# A lower bound from separate bonds, with squares for the couplings between them: 6 electrons in 5 orbitals of azetidine with its N–C4 bond stretched to 1.70 Å

Azetidine (C₃H₇N, SMILES C1CNC1, with its heavy atoms numbered from the left), with its N–C4 bond stretched from 1.47 to 1.70 Å. Bond lengths in Å: C4–H10 1.08. We keep 6 electrons in 5 atom-centred combinations of RHF/6-31G orbitals, and freeze the other 26. They are 1 = sp(C4→H10), 2 = s(H10), 3 = sp(N), 4 = sp(N→C4), 5 = sp(C4→N). Only the Coulomb integrals (pp|qq) and the larger exchange integrals (pq|pq) are kept, and the mean field of the others is included in h. Off-diagonal elements of h that are smaller than 20 millihartree are dropped.

H = Σ h_pq E_pq + ½ Σ (pq|rs) (E_pq E_rs − δ_qr E_ps), where E_pq = a†_p↑ a_q↑ + a†_p↓ a_q↓. It is defined by these rounded integrals, in units of 10 millihartree, with h_pq = h_qp and (pq|rs) = (qp|rs) = (rs|pq). Any others are zero.
h11 = −239, h22 = −185, h33 = −265, h44 = −279, h55 = −246, h12 = −42, h13 = 5, h14 = −4, h15 = −5, h24 = −3, h25 = −2, h34 = −7, h35 = −7, h45 = −28
(11|11) = 81, (11|22) = 50, (11|33) = 26, (11|44) = 33, (11|55) = 63, (22|22) = 82, (22|33) = 20, (22|44) = 24, (22|55) = 37, (33|33) = 75, (33|44) = 63, (33|55) = 32, (44|44) = 83, (44|55) = 42, (55|55) = 71
(15|15) = 7, (34|34) = 6

Proved bounds are rounded outwards, the gaps between them come from the printed numbers, and a number after “at most” is rounded up. Means, estimates and other approximate numbers below are rounded one at a time, so a list of them can miss its exact total in the last digit, and one that shows as zero may just be small. The bounds and gains that are used to compare choices come from unrounded coefficients, so a proof with rounded ones can differ from them. Choices that are combined are tuned again together, so their gains do not simply add.

The aim is to bound the lowest energy E of 6 electrons from below, while solving nothing larger than two orbitals. Write E12 for E_pq with p = 1 and q = 2, n1 = E11, T12 = E12 + E21, d1 = n1 (n1 − 1)/2 for double occupation, and |X|² = X†X.

An exchange integral K = (pq|pq) contributes −½ K n_p n_q − 2K S_p·S_q + K P_pq to H, where S_p is the spin in orbital p and P_pq = (E_pq² + E_qp²)/2 moves a pair. Between fragments, count its first term as part of the Coulomb repulsion.

## Choosing the fragments

Keep together pairs of orbitals that form bonds in the Hartree–Fock state, and give each fragment the number of electrons that it has there, rounded:
A: orbitals 1 and 2, joined by h12 = −42, with two electrons
B: orbital 3, with two electrons
C: orbitals 4 and 5, joined by h45 = −28, with two electrons
Solving each bond in the mean field of the rest gives occupations near m = (1.1, 0.9, 2, 1.1, 0.9). The potential that these put on each orbital from the other fragments is (141.85, 99.7, 141.4, 177.9, 162.75). Measure each fragment's excess of electrons Q, and each bond's dipole D, from them:
QA = n1 + n2 − 2, QB = n3 − 2, QC = n4 + n5 − 2
DA = (n1 − n2)/2 − 0.1, DC = (n4 − n5)/2 − 0.1

Then, with the mean field's double counting as the constant,
H = −435.365 + HA + HB + HC + W + 5 T13 − 4 T14 − 5 T15 − 3 T24 − 2 T25 − 7 T34 − 7 T35 − 14 S1·S5 + 7 P15 − 12 S3·S4 + 6 P34
HA = −97.15 n1 − 85.3 n2 + 81 d1 + 82 d2 + 50 n1 n2 − 42 T12
HB = −123.6 n3 + 75 d3
HC = −101.1 n4 − 83.25 n5 + 83 d4 + 71 d5 + 42 n4 n5 − 28 T45
W = 23 QA QB + 38.375 QA QC − 19.75 QA DC + 46 QB QC + 6 QB DA + 28 QB DC + 15.75 QC DA − 13.5 DA DC

## A trial state

Each bond's lowest singlet comes from a 3 × 3 matrix. With the electrons created in the order of their orbitals, up before down, the fragments' states are close to
φA = 47|20⟩ + 50|↑↓⟩ − 50|↓↑⟩ + 37|02⟩, with ⟨HA⟩ ≈ −202.78 and ⟨DA²⟩ ≈ 0.41
φB = |2⟩, with ⟨HB⟩ ≈ −172.20
φC = 43|20⟩ + 50|↑↓⟩ − 50|↓↑⟩ + 32|02⟩, with ⟨HC⟩ ≈ −184.17 and ⟨DC²⟩ ≈ 0.35
From the unrounded means, their product Φ has an energy of about −994.51. Mixing in a little of what the couplings do to it, in amounts that are tuned numerically with the whole of H, gives
ψ = (1 + 0.07 DA DC − 0.04 E13 + 0.02 E14 + 0.03 E15 + 0.01 E23 + 0.02 E41 + 0.02 E42 + 0.04 E43 + 0.03 E51 + 0.02 E52 + 0.04 E53) Φ
and summing exactly over its determinants shows that E ≤ −995.03.

## A first bound

Each T lies between −2 and 2, so the hops between fragments contribute at least −66. Each P_pq − 2 S_p·S_q is at least −1, as its two parts act on different occupations, so the exchange contributes at least −13. W has only cross terms, and since 2xy ≥ −x² − y², it becomes a sum of squares once enough of each Q² and D² is added. What is added is subtracted from that fragment's Hamiltonian. The amounts are tuned numerically. A Q² costs nothing so long as the fragment still prefers its own number of electrons, but a D² costs its mean value, so the tuning keeps those small.

Completing squares exactly, with the last Q eliminated, confirms that
W + 50.9 QA² + 42.5 QB² + 35.7 QC² + 8.2 DA² + 15.7 DC² ≥ 0.
Subtract from each fragment's Hamiltonian all the terms that were added for it to complete squares, and also μQ, with μ = 0, which changes nothing as the Q add up to zero. Its lowest levels with each number of electrons, rounded down, are then these.

| fragment | 0 | 1 | 2 | 3 | 4 |
| --- | --- | --- | --- | --- | --- |
| A | −203.69 | −186.57 | −206.20 | −187.58 | −205.59 |
| B | −170.00 | −166.10 | −172.20 | none | none |
| C | −142.96 | −160.91 | −190.16 | −183.34 | −189.66 |

Adding the lowest of each gives E ≥ −435.365 − 66 − 13 − 206.2 − 172.2 − 190.16 = −1082.925.

The lower bound is at most 87.90 below the upper bound. Evaluating each nonnegative part in ψ shows where that slack lies.

| part | slack |
| --- | --- |
| the bound on the hops | 65.27 |
| the bound on the exchange | 13.01 |
| the quadratic form | 8.86 |
| fragment A, above its lowest level | 0.22 |
| fragment B, above its lowest level | 0.02 |
| fragment C, above its lowest level | 0.53 |
| rounding of the total and of the rows above | −0.01 |

## What to improve

The couplings lower the energy from Φ to ψ by only about 0.52, as they act at second order, while this bound pays for them at first order. The cure is to use squares whose large part gives zero on Φ.

For the hops, it may help to use each bond's bonding and antibonding orbitals, which are nearly full and nearly empty unless the bond is stretched. Name them after the bond, with a star for antibonding. Before normalizing, simple ones are
A = (1, 1) and A* = (1, −1) on orbitals 1 and 2, with ⟨nA*⟩ ≈ 0.02 in φA
C = (1, 1) and C* = (1, −1) on orbitals 4 and 5, with ⟨nC*⟩ ≈ 0.05 in φC
Between the normalized orbitals, the hops are
(5/√2) T(A, 3) + (5/√2) T(A*, 3) − 7 T(A, C) − 2 T(A*, C) + T(A*, C*) − (14/√2) T(3, C)

With the best coefficients, better squares would gain this much (computed, not proved).

| better squares for | gain |
| --- | --- |
| the hops as they stand | 39.43 |
| the hops in terms of bonding and antibonding orbitals | 62.49 |
| the exchange | 11.36 |
| the dipoles | 8.98 |

Combined with the exchange and the dipoles, the two ways of treating the hops would gain about 61.95 and 83.25 in all, when tuned together. Treat the hops in terms of bonding and antibonding orbitals, the exchange and the dipoles.

Besides rounding, two things can make a proof fall short: its tuning leaves safety margins, and it doesn't split a coupling between two fragments if either unrounded part would be under a fifth of it.

## Squares for the hops that Pauli's principle blocks

A hop τ T between two nearly full orbitals p and q can hardly act. Summing over spin, |α a_p† − τ a_q†|²/α = τ T_pq + α (2 − n_p) + (τ²/α)(2 − n_q), in which both new terms nearly vanish on Φ. Between two nearly empty orbitals, use |α a_p + τ a_q|²/α in the same way. With α tuned, and rounding up,
(5/√2) T(A, 3) + 3.21(2 − nA) + 3.9(2 − n3) ≥ 0
−7 T(A, C) + 9.81(2 − nA) + 5(2 − nC) ≥ 0
T(A*, C*) + 1.4 nA* + 0.72 nC* ≥ 0
−(14/√2) T(3, C) + 15.3(2 − n3) + 6.41(2 − nC) ≥ 0

## Squares for the charge transfer

Let [Q > 0] and [Q < 0] project on too many and too few electrons in the fragment of orbital p. Removing an electron from p either starts from Q > 0 or ends at Q < 0, so, summing over spin,
|α a_p [Q > 0] + τ a_q|²/α + |α′ a_p† [Q < 0] − τ a_q†|²/α′ = τ T_pq + α n_p [Q > 0] + (τ²/α) n_q + α′ (2 − n_p) [Q < 0] + (τ²/α′)(2 − n_q).
The terms with α and α′ act only on ionized fragments, whose levels have room to come down. A hop's coefficient can be split into a part τ for each of its ends, to use the room in both fragments. With tuned values, and rounding up,
(5/√2) T(A*, 3) + 23 nA* [QA > 0] + 0.55 n3 + 14(2 − nA*) [QA < 0] + 0.9(2 − n3) ≥ 0
−2 T(A*, C) + 1.87 nC [QC > 0] + 2.15 nA* + 17(2 − nC) [QC < 0] + 0.24(2 − nA*) ≥ 0

## Squares for the exchange

The spin S_p of one orbital in a bond turns the bond's singlet into its triplet. So does the anti-Hermitian spin current S_pq − S_qp, where S_pq = ½ a_p† σ a_q with σ the Pauli matrices. A combination Y of the two annihilates the singlet if, apart from its sign, the current's coefficient is the covalent amplitude divided by the sum of the ionic ones. Rounding that gives
Y1 = S1 − 0.6(S12 − S21)
Y4 = S4 − 0.67(S45 − S54)

The spin of a filled or empty orbital gives zero on Φ as it is, so there Y_p = S_p. For a spin S_r in another fragment, summing over components, |α Y_p + ½ τ S_r|²/α = τ S_p·S_r + α |Y_p|² + (τ²/4α) S_r², and α can grow until an excited level of p's fragment comes down to its ground state. With tuned values, and rounding up,
−14 S1·S5 + 31.9|Y1|² + 1.54 S5² ≥ 0
−12 S3·S4 + 5.18|Y4|² + 6.96 S3² ≥ 0

Removing a pair from orbital p, with b_p = a_p↓ a_p↑, either starts from Q > 0 in its fragment or ends at Q < −1. With brackets for the projectors on these, and e_p = 1 − n_p + d_p for an empty orbital, the squares |α b_p [Q > 0] + τ b_q|²/α + |α′ b_p† [Q < −1] + τ b_q†|²/α′ give, after rounding up,
7 P15 + 16.8 d1 [QA > 0] + 2.92 d5 + 76 e1 [QA < −1] + 0.65 e5 ≥ 0
6 P34 + 28 e3 [QB < −1] + 1.29 e4 ≥ 0

## Squares for the dispersion

Give half of each product of two dipoles to each of its bonds. The terms of W with a dipole are then Σ D V, where the fields are
VA = 6 QB + 15.75 QC − 6.75 DC
VC = −19.75 QA + 28 QB − 6.75 DA
D doesn't vanish on a bond's state φ, but the anti-Hermitian current E_pq − E_qp excites φ in nearly the same way. So R = D + y (E_pq − E_qp) nearly annihilates it, when y minimizes the length of Rφ:
RA = DA − 0.42(E12 − E21), with ⟨|RA|²⟩ ≈ 0.000 in φA
RC = DC − 0.37(E45 − E54), with ⟨|RC|²⟩ ≈ 0.001 in φC
The current drops out of the cross term of the square w |R + V/2w|² = w |R|² + D V + V²/4w, because it commutes with V. That replaces D V by −V²/4w, a polarization energy, and subtracts w |R|² from the bond's Hamiltonian. So w can grow until that brings one of the bond's other levels down to φ. Tuning all the coefficients together gives w = 20.8 for A and w = 34 for C. What is left of W is its terms with two Q, which we call W′.

## The improved bound

Completing squares exactly, with the last Q eliminated, confirms that
W′ − VA²/83.2 − VC²/136 + 20.2 QA² + 28.1 QB² + 28.8 QC² + 1.1 DA² + 1.1 DC² ≥ 0.
Subtract from each fragment's Hamiltonian all the terms that were added for it to complete squares, and also μQ, with μ = 5, which changes nothing as the Q add up to zero. Its lowest levels with each number of electrons, rounded down, are then these.

| fragment | 0 | 1 | 2 | 3 | 4 |
| --- | --- | --- | --- | --- | --- |
| A | −201.54 | −202.72 | −204.22 | −203.19 | −162.82 |
| B | −170.60 | −172.57 | −173.30 | none | none |
| C | −164.32 | −184.66 | −186.90 | −186.83 | −180.36 |

Adding the lowest of each gives E ≥ −435.365 − 204.22 − 173.3 − 186.9 = −999.785.

The lower bound is at most 4.76 below the upper bound. Evaluating each nonnegative part in ψ shows where that slack lies.

| part | slack |
| --- | --- |
| the squares for T(A, 3) | 0.10 |
| the squares for T(A*, 3) | 0.71 |
| the squares for T(A, C) | 0.45 |
| the squares for T(A*, C) | 0.36 |
| the squares for T(A*, C*) | 0.07 |
| the squares for T(3, C) | 0.27 |
| the squares for S1·S5 | 0.75 |
| the squares for P15 | 0.57 |
| the squares for S3·S4 | 0.02 |
| the squares for P34 | 0.17 |
| the square with RA | 0.10 |
| the square with RC | 0.12 |
| the quadratic form | 0.53 |
| fragment A, above its lowest level | 0.21 |
| fragment B, above its lowest level | 0.00 |
| fragment C, above its lowest level | 0.32 |
| rounding of the total and of the rows above | 0.01 |

## Result

So, rounding outwards, −999.79 ≤ E ≤ −995.03 is proved for this Hamiltonian. The window is 4.76 wide (about 48 millihartree). Diagonalizing in floating point gives E ≈ −995.25, which isn't part of the proof.

# The same method for 6 electrons in 5 orbitals of azetidine with its N–C4 bond stretched to 1.90 Å

Azetidine (C₃H₇N, SMILES C1CNC1, with its heavy atoms numbered from the left), with its N–C4 bond stretched from 1.47 to 1.90 Å. Bond lengths in Å: C4–H10 1.08. We keep 6 electrons in 5 atom-centred combinations of RHF/6-31G orbitals, and freeze the other 26. They are 1 = sp(C4→H10), 2 = s(H10), 3 = sp(N), 4 = sp(N→C4), 5 = sp(C4→N). Only the Coulomb integrals (pp|qq) and the larger exchange integrals (pq|pq) are kept, and the mean field of the others is included in h. Off-diagonal elements of h that are smaller than 20 millihartree are dropped.

H = Σ h_pq E_pq + ½ Σ (pq|rs) (E_pq E_rs − δ_qr E_ps), where E_pq = a†_p↑ a_q↑ + a†_p↓ a_q↓. It is defined by these rounded integrals, in units of 10 millihartree, with h_pq = h_qp and (pq|rs) = (qp|rs) = (rs|pq). Any others are zero.
h11 = −231, h22 = −181, h33 = −262, h44 = −263, h55 = −230, h12 = −42, h13 = 2, h14 = −4, h15 = −4, h24 = −2, h25 = −2, h34 = −7, h35 = −6, h45 = −19
(11|11) = 81, (11|22) = 50, (11|33) = 23, (11|44) = 29, (11|55) = 62, (22|22) = 82, (22|33) = 19, (22|44) = 22, (22|55) = 38, (33|33) = 76, (33|44) = 63, (33|55) = 28, (44|44) = 77, (44|55) = 37, (55|55) = 66
(15|15) = 7, (34|34) = 7

The aim is to bound the lowest energy E of 6 electrons from below, while solving nothing larger than two orbitals.

## Choosing the fragments

Keep together pairs of orbitals that form bonds in the Hartree–Fock state, and give each fragment the number of electrons that it has there, rounded:
A: orbitals 1 and 2, joined by h12 = −42, with two electrons
B: orbital 3, with two electrons
C: orbitals 4 and 5, joined by h45 = −19, with two electrons
Solving each bond in the mean field of the rest gives occupations near m = (1.1, 0.9, 2, 1.1, 0.9). The potential that these put on each orbital from the other fragments is (130.55, 96.4, 133.05, 170.7, 154.55). Measure each fragment's excess of electrons Q, and each bond's dipole D, from them:
QA = n1 + n2 − 2, QB = n3 − 2, QC = n4 + n5 − 2
DA = (n1 − n2)/2 − 0.1, DC = (n4 − n5)/2 − 0.1

Then, with the mean field's double counting as the constant,
H = −411.665 + HA + HB + HC + W + 2 T13 − 4 T14 − 4 T15 − 2 T24 − 2 T25 − 7 T34 − 6 T35 − 14 S1·S5 + 7 P15 − 14 S3·S4 + 7 P34
HA = −100.45 n1 − 84.6 n2 + 81 d1 + 82 d2 + 50 n1 n2 − 42 T12
HB = −128.95 n3 + 76 d3
HC = −92.3 n4 − 75.45 n5 + 77 d4 + 66 d5 + 37 n4 n5 − 19 T45
W = 21 QA QB + 36.875 QA QC − 22.75 QA DC + 43.75 QB QC + 4 QB DA + 31.5 QB DC + 13.75 QC DA − 13.5 DA DC

## A trial state

Each bond's lowest singlet comes from a 3 × 3 matrix. With the electrons created in the order of their orbitals, up before down, the fragments' states are close to
φA = 49|20⟩ + 50|↑↓⟩ − 50|↓↑⟩ + 35|02⟩, with ⟨HA⟩ ≈ −205.84 and ⟨DA²⟩ ≈ 0.40
φB = |2⟩, with ⟨HB⟩ ≈ −181.90
φC = 40|20⟩ + 50|↑↓⟩ − 50|↓↑⟩ + 27|02⟩, with ⟨HC⟩ ≈ −155.87 and ⟨DC²⟩ ≈ 0.30
From the unrounded means, their product Φ has an energy of about −955.29. Mixing in a little of what the couplings do to it, in amounts that are tuned numerically with the whole of H, gives
ψ = (1 + 0.08 DA DC − 0.02 E13 + 0.02 E14 + 0.03 E15 + 0.03 E41 + 0.02 E42 + 0.07 E43 + 0.03 E51 + 0.03 E52 + 0.05 E53) Φ
and summing exactly over its determinants shows that E ≤ −955.64.

## A first bound

Each T lies between −2 and 2, so the hops between fragments contribute at least −54. Each P_pq − 2 S_p·S_q is at least −1, as its two parts act on different occupations, so the exchange contributes at least −14.

Completing squares exactly, with the last Q eliminated, confirms that
W + 51 QA² + 44.2 QB² + 29.8 QC² + 7.7 DA² + 17.4 DC² ≥ 0.
Subtract from each fragment's Hamiltonian all the terms that were added for it to complete squares, and also μQ, with μ = −2, which changes nothing as the Q add up to zero. Its lowest levels with each number of electrons, rounded down, are then these.

| fragment | 0 | 1 | 2 | 3 | 4 |
| --- | --- | --- | --- | --- | --- |
| A | −208.08 | −190.14 | −209.04 | −189.77 | −207.18 |
| B | −180.80 | −175.15 | −181.90 | none | none |
| C | −123.38 | −140.35 | −161.84 | −157.49 | −159.88 |

Adding the lowest of each gives E ≥ −411.665 − 54 − 14 − 209.04 − 181.9 − 161.84 = −1032.445.

The lower bound is at most 76.81 below the upper bound.

| part | slack |
| --- | --- |
| the bound on the hops | 53.59 |
| the bound on the exchange | 14.01 |
| the quadratic form | 8.22 |
| fragment A, above its lowest level | 0.21 |
| fragment B, above its lowest level | 0.01 |
| fragment C, above its lowest level | 0.77 |

## What to improve

The couplings lower the energy from Φ to ψ by only about 0.35, as they act at second order, while this bound pays for them at first order.

For the hops, it may help to use each bond's bonding and antibonding orbitals, which are nearly full and nearly empty unless the bond is stretched. Before normalizing, simple ones are
A = (1, 1) and A* = (1, −1) on orbitals 1 and 2, with ⟨nA*⟩ ≈ 0.03 in φA
C = (1, 1) and C* = (1, −1) on orbitals 4 and 5, with ⟨nC*⟩ ≈ 0.09 in φC
Between the normalized orbitals, the hops are
(2/√2) T(A, 3) + (2/√2) T(A*, 3) − 6 T(A, C) − 2 T(A*, C) − (13/√2) T(3, C) − (1/√2) T(3, C*)

With the best coefficients, better squares would gain this much (computed, not proved).

| better squares for | gain |
| --- | --- |
| the hops as they stand | 33.55 |
| the hops in terms of bonding and antibonding orbitals | 51.57 |
| the exchange | 12.00 |
| the dipoles | 8.44 |

Combined with the exchange and the dipoles, the two ways of treating the hops would gain about 54.82 and 71.31 in all, when tuned together. Treat the hops in terms of bonding and antibonding orbitals, the exchange and the dipoles.

## Squares for the hops that Pauli's principle blocks

With α tuned, and rounding up,
(2/√2) T(A, 3) + 2.1(2 − nA) + 0.96(2 − n3) ≥ 0
−6 T(A, C) + 12.6(2 − nA) + 2.86(2 − nC) ≥ 0
−(13/√2) T(3, C) + 12.6(2 − n3) + 6.71(2 − nC) ≥ 0

## Squares for the charge transfer

With tuned values, and rounding up,
(2/√2) T(A*, 3) + 10 nA* [QA > 0] + 0.2 n3 + 4.8(2 − nA*) [QA < 0] + 0.42(2 − n3) ≥ 0
−T(A*, C) + 6.9 nA* [QA > 0] + 0.15 nC + 4.7(2 − nA*) [QA < 0] + 0.22(2 − nC) ≥ 0
−T(A*, C) + 0.53 nC [QC > 0] + 1.9 nA* + 10(2 − nC) [QC < 0] + 0.1(2 − nA*) ≥ 0
−(1/√2) T(3, C*) + 2(2 − n3) [QB < 0] + 0.25(2 − nC*) ≥ 0

## Squares for the exchange

The spin S_p of one orbital in a bond turns the bond's singlet into its triplet. So does the anti-Hermitian spin current S_pq − S_qp, where S_pq = ½ a_p† σ a_q with σ the Pauli matrices. A combination Y of the two annihilates the singlet if, apart from its sign, the current's coefficient is the covalent amplitude divided by the sum of the ionic ones. Rounding that gives
Y1 = S1 − 0.6(S12 − S21)
Y4 = S4 − 0.75(S45 − S54)

With tuned values, and rounding up,
−14 S1·S5 + 38|Y1|² + 1.29 S5² ≥ 0
−14 S3·S4 + 5.22|Y4|² + 9.39 S3² ≥ 0

Removing a pair from orbital p, with b_p = a_p↓ a_p↑, either starts from Q > 0 in its fragment or ends at Q < −1. With brackets for the projectors on these, and e_p = 1 − n_p + d_p for an empty orbital, the squares |α b_p [Q > 0] + τ b_q|²/α + |α′ b_p† [Q < −1] + τ b_q†|²/α′ give
7 P15 + 21.6 d1 [QA > 0] + 2.27 d5 + 74 e1 [QA < −1] + 0.67 e5 ≥ 0
7 P34 + 23 e3 [QB < −1] + 2.14 e4 ≥ 0

## Squares for the dispersion

The terms of W with a dipole are then Σ D V, where the fields are
VA = 4 QB + 13.75 QC − 6.75 DC
VC = −22.75 QA + 31.5 QB − 6.75 DA
D doesn't vanish on a bond's state φ, but the anti-Hermitian current E_pq − E_qp excites φ in nearly the same way. So R = D + y (E_pq − E_qp) nearly annihilates it, when y minimizes the length of Rφ:
RA = DA − 0.41(E12 − E21), with ⟨|RA|²⟩ ≈ 0.002 in φA
RC = DC − 0.33(E45 − E54), with ⟨|RC|²⟩ ≈ 0.003 in φC
Tuning all the coefficients together gives w = 23 for A and w = 27.6 for C.

## The improved bound

Completing squares exactly, with the last Q eliminated, confirms that
W′ − VA²/92 − VC²/110.4 + 22.5 QA² + 33.2 QB² + 23.9 QC² + 1.9 DA² + 1.3 DC² ≥ 0.
Subtract from each fragment's Hamiltonian all the terms that were added for it to complete squares, and also μQ, with μ = 3.5, which changes nothing as the Q add up to zero. Its lowest levels with each number of electrons, rounded down, are then these.

| fragment | 0 | 1 | 2 | 3 | 4 |
| --- | --- | --- | --- | --- | --- |
| A | −205.85 | −206.82 | −207.42 | −206.10 | −163.55 |
| B | −180.76 | −181.88 | −182.30 | none | none |
| C | −131.78 | −157.83 | −159.91 | −159.47 | −151.02 |

Adding the lowest of each gives E ≥ −411.665 − 207.42 − 182.3 − 159.91 = −961.295.

The lower bound is at most 5.66 below the upper bound.

| part | slack |
| --- | --- |
| the squares for T(A, 3) | 0.06 |
| the squares for T(A*, 3) | 0.34 |
| the squares for T(A, C) | 0.57 |
| the squares for T(A*, C) | 0.41 |
| the squares for T(3, C) | 0.49 |
| the squares for T(3, C*) | 0.46 |
| the squares for S1·S5 | 0.67 |
| the squares for P15 | 0.40 |
| the squares for S3·S4 | 0.02 |
| the squares for P34 | 0.21 |
| the square with RA | 0.09 |
| the square with RC | 0.17 |
| the quadratic form | 0.85 |
| fragment A, above its lowest level | 0.18 |
| fragment B, above its lowest level | 0.00 |
| fragment C, above its lowest level | 0.73 |
| rounding of the total and of the rows above | 0.01 |

## Result

So, rounding outwards, −961.30 ≤ E ≤ −955.64 is proved for this Hamiltonian. The window is 5.66 wide (about 57 millihartree). Diagonalizing in floating point gives E ≈ −955.90, which isn't part of the proof.

# The same method for 6 electrons in 5 orbitals of azetidine with its N–C4 bond stretched to 2.30 Å

Azetidine (C₃H₇N, SMILES C1CNC1, with its heavy atoms numbered from the left), with its N–C4 bond stretched from 1.47 to 2.30 Å. Bond lengths in Å: C4–H10 1.07. We keep 6 electrons in 5 atom-centred combinations of RHF/6-31G orbitals, and freeze the other 26. They are 1 = sp(C4→H10), 2 = s(H10), 3 = sp(N), 4 = p(N→C4), 5 = p(C4→N). Only the Coulomb integrals (pp|qq) and the larger exchange integrals (pq|pq) are kept, and the mean field of the others is included in h. Off-diagonal elements of h that are smaller than 20 millihartree are dropped.

H = Σ h_pq E_pq + ½ Σ (pq|rs) (E_pq E_rs − δ_qr E_ps), where E_pq = a†_p↑ a_q↑ + a†_p↓ a_q↓. It is defined by these rounded integrals, in units of 10 millihartree, with h_pq = h_qp and (pq|rs) = (qp|rs) = (rs|pq). Any others are zero.
h11 = −218, h22 = −173, h33 = −255, h44 = −239, h55 = −206, h12 = −42, h14 = −2, h15 = −2, h34 = −5, h35 = −4, h45 = −10
(11|11) = 82, (11|22) = 50, (11|33) = 20, (11|44) = 24, (11|55) = 60, (22|22) = 83, (22|33) = 17, (22|44) = 19, (22|55) = 37, (33|33) = 77, (33|44) = 61, (33|55) = 23, (44|44) = 68, (44|55) = 28, (55|55) = 60
(15|15) = 7, (34|34) = 8

The aim is to bound the lowest energy E of 6 electrons from below, while solving nothing larger than two orbitals.

## Choosing the fragments

Keep together pairs of orbitals that form bonds in the Hartree–Fock state, and give each fragment the number of electrons that it has there, rounded:
A: orbitals 1 and 2, joined by h12 = −42, with two electrons
B: orbital 3, with two electrons
C: orbitals 4 and 5, joined by h45 = −10, with two electrons
Solving each bond in the mean field of the rest gives occupations near m = (1.1, 0.9, 2, 1.1, 0.9). The potential that these put on each orbital from the other fragments is (117.25, 88.2, 120.7, 157.5, 141.45). Measure each fragment's excess of electrons Q, and each bond's dipole D, from them:
QA = n1 + n2 − 2, QB = n3 − 2, QC = n4 + n5 − 2
DA = (n1 − n2)/2 − 0.1, DC = (n4 − n5)/2 − 0.1

Then, with the mean field's double counting as the constant,
H = −375.155 + HA + HB + HC + W − 2 T14 − 2 T15 − 5 T34 − 4 T35 − 14 S1·S5 + 7 P15 − 16 S3·S4 + 8 P34
HA = −100.75 n1 − 84.8 n2 + 82 d1 + 83 d2 + 50 n1 n2 − 42 T12
HB = −134.3 n3 + 77 d3
HC = −81.5 n4 − 64.55 n5 + 68 d4 + 60 d5 + 28 n4 n5 − 10 T45
W = 18.5 QA QB + 34.125 QA QC − 25.25 QA DC + 40 QB QC + 3 QB DA + 34 QB DC + 12.25 QC DA − 14.5 DA DC

## A trial state

Each bond's lowest singlet comes from a 3 × 3 matrix. With the electrons created in the order of their orbitals, up before down, the fragments' states are close to
φA = 49|20⟩ + 50|↑↓⟩ − 50|↓↑⟩ + 35|02⟩, with ⟨HA⟩ ≈ −205.93 and ⟨DA²⟩ ≈ 0.40
φB = |2⟩, with ⟨HB⟩ ≈ −191.60
φC = 31|20⟩ + 50|↑↓⟩ − 50|↓↑⟩ + 17|02⟩, with ⟨HC⟩ ≈ −127.60 and ⟨DC²⟩ ≈ 0.19
From the unrounded means, their product Φ has an energy of about −900.29. Mixing in a little of what the couplings do to it, in amounts that are tuned numerically with the whole of H, gives
ψ = (1 + 0.08 DA DC + 0.03 E15 + 0.1 E43 + 0.05 E53) Φ
and summing exactly over its determinants shows that E ≤ −900.65.

## A first bound

Each T lies between −2 and 2, so the hops between fragments contribute at least −26. Each P_pq − 2 S_p·S_q is at least −1, as its two parts act on different occupations, so the exchange contributes at least −15.

Completing squares exactly, with the last Q eliminated, confirms that
W + 51.1 QA² + 46.8 QB² + 19.2 QC² + 7.8 DA² + 19.3 DC² ≥ 0.
Subtract from each fragment's Hamiltonian all the terms that were added for it to complete squares, and also μQ, with μ = −2, which changes nothing as the Q add up to zero. Its lowest levels with each number of electrons, rounded down, are then these.

| fragment | 0 | 1 | 2 | 3 | 4 |
| --- | --- | --- | --- | --- | --- |
| A | −208.48 | −190.52 | −209.16 | −189.66 | −206.58 |
| B | −191.20 | −183.10 | −191.60 | none | none |
| C | −81.00 | −111.20 | −132.43 | −131.62 | −125.10 |

Adding the lowest of each gives E ≥ −375.155 − 26 − 15 − 209.16 − 191.6 − 132.43 = −949.345.

The lower bound is at most 48.70 below the upper bound.

| part | slack |
| --- | --- |
| the bound on the hops | 25.58 |
| the bound on the exchange | 15.00 |
| the quadratic form | 6.68 |
| fragment A, above its lowest level | 0.14 |
| fragment B, above its lowest level | 0.03 |
| fragment C, above its lowest level | 1.25 |
| rounding of the total and of the rows above | 0.02 |

## What to improve

The couplings lower the energy from Φ to ψ by only about 0.36, as they act at second order, while this bound pays for them at first order.

For the hops, it may help to use each bond's bonding and antibonding orbitals, which are nearly full and nearly empty unless the bond is stretched. Before normalizing, simple ones are
A = (1, 1) and A* = (1, −1) on orbitals 1 and 2, with ⟨nA*⟩ ≈ 0.03 in φA
C = (1, 1) and C* = (1, −1) on orbitals 4 and 5, with ⟨nC*⟩ ≈ 0.23 in φC
Between the normalized orbitals, the hops are
−2 T(A, C) − 2 T(A*, C) − (9/√2) T(3, C) − (1/√2) T(3, C*)

With the best coefficients, better squares would gain this much (computed, not proved).

| better squares for | gain |
| --- | --- |
| the hops as they stand | 19.60 |
| the hops in terms of bonding and antibonding orbitals | 24.43 |
| the exchange | 12.34 |
| the dipoles | 6.94 |

Combined with the exchange and the dipoles, the two ways of treating the hops would gain about 37.00 and 40.76 in all, when tuned together. Treat the hops in terms of bonding and antibonding orbitals, the exchange and the dipoles.

## Squares for the hops that Pauli's principle blocks

With α tuned, and rounding up,
−2 T(A, C) + 7(2 − nA) + 0.58(2 − nC) ≥ 0
−(9/√2) T(3, C) + 9.26(2 − n3) + 4.38(2 − nC) ≥ 0

Bond C doesn't fit that premise well: 2 − nC and nC* both have a mean of about 0.23 in Φ, so its terms don't nearly vanish, and its squares, though still valid, can leave more slack.

## Squares for the charge transfer

With tuned values, and rounding up,
−1.5 T(A*, C) + 12 nA* [QA > 0] + 0.19 nC + 8.6(2 − nA*) [QA < 0] + 0.27(2 − nC) ≥ 0
−0.5 T(A*, C) + 0.16 nC [QC > 0] + 1.6 nA* + 8(2 − nC) [QC < 0] + 0.04(2 − nA*) ≥ 0
−(1/√2) T(3, C*) + 1.2(2 − n3) [QB < 0] + 0.42(2 − nC*) ≥ 0

## Squares for the exchange

The spin S_p of one orbital in a bond turns the bond's singlet into its triplet. So does the anti-Hermitian spin current S_pq − S_qp, where S_pq = ½ a_p† σ a_q with σ the Pauli matrices. A combination Y of the two annihilates the singlet if, apart from its sign, the current's coefficient is the covalent amplitude divided by the sum of the ionic ones. Rounding that gives
Y1 = S1 − 0.6(S12 − S21)
Y4 = S4 − 1.04(S45 − S54)

With tuned values, and rounding up,
−14 S1·S5 + 43|Y1|² + 1.14 S5² ≥ 0
−12 S3·S4 + 10.5 S3² + 3.43 S4² ≥ 0
−4 S3·S4 + 1.18|Y4|² + 3.4 S3² ≥ 0

Removing a pair from orbital p, with b_p = a_p↓ a_p↑, either starts from Q > 0 in its fragment or ends at Q < −1. With brackets for the projectors on these, and e_p = 1 − n_p + d_p for an empty orbital, the squares |α b_p [Q > 0] + τ b_q|²/α + |α′ b_p† [Q < −1] + τ b_q†|²/α′ give
7 P15 + 32 d1 [QA > 0] + 1.54 d5 + 76 e1 [QA < −1] + 0.65 e5 ≥ 0
8 P34 + 26.9 e3 [QB < −1] + 2.38 e4 ≥ 0

## Squares for the dispersion

The terms of W with a dipole are then Σ D V, where the fields are
VA = 3 QB + 12.25 QC − 7.25 DC
VC = −25.25 QA + 34 QB − 7.25 DA
D doesn't vanish on a bond's state φ, but the anti-Hermitian current E_pq − E_qp excites φ in nearly the same way. So R = D + y (E_pq − E_qp) nearly annihilates it, when y minimizes the length of Rφ:
RA = DA − 0.41(E12 − E21), with ⟨|RA|²⟩ ≈ 0.002 in φA
RC = DC − 0.24(E45 − E54), with ⟨|RC|²⟩ ≈ 0.008 in φC
Tuning all the coefficients together gives w = 29.9 for A and w = 26.7 for C.

## The improved bound

Completing squares exactly, with the last Q eliminated, confirms that
W′ − VA²/119.6 − VC²/106.8 + 24.1 QA² + 35.2 QB² + 19.3 QC² + 2.7 DA² + 1.4 DC² ≥ 0.
Subtract from each fragment's Hamiltonian all the terms that were added for it to complete squares, and also μQ, with μ = −1, which changes nothing as the Q add up to zero. Its lowest levels with each number of electrons, rounded down, are then these.

| fragment | 0 | 1 | 2 | 3 | 4 |
| --- | --- | --- | --- | --- | --- |
| A | −206.01 | −206.67 | −207.47 | −205.18 | −160.03 |
| B | −190.62 | −191.39 | −191.60 | none | none |
| C | −109.82 | −134.48 | −134.70 | −134.06 | −129.83 |

Adding the lowest of each gives E ≥ −375.155 − 207.47 − 191.6 − 134.7 = −908.925.

The lower bound is at most 8.28 below the upper bound.

| part | slack |
| --- | --- |
| the squares for T(A, C) | 0.33 |
| the squares for T(A*, C) | 0.44 |
| the squares for T(3, C) | 0.80 |
| the squares for T(3, C*) | 0.67 |
| the squares for S1·S5 | 0.69 |
| the squares for P15 | 0.18 |
| the squares for S3·S4 | 2.10 |
| the squares for P34 | 0.11 |
| the square with RA | 0.08 |
| the square with RC | 0.37 |
| the quadratic form | 1.09 |
| fragment A, above its lowest level | 0.11 |
| fragment B, above its lowest level | 0.00 |
| fragment C, above its lowest level | 1.32 |
| rounding of the total and of the rows above | −0.01 |

## Result

So, rounding outwards, −908.93 ≤ E ≤ −900.65 is proved for this Hamiltonian. The window is 8.28 wide (about 83 millihartree). Diagonalizing in floating point gives E ≈ −900.97, which isn't part of the proof.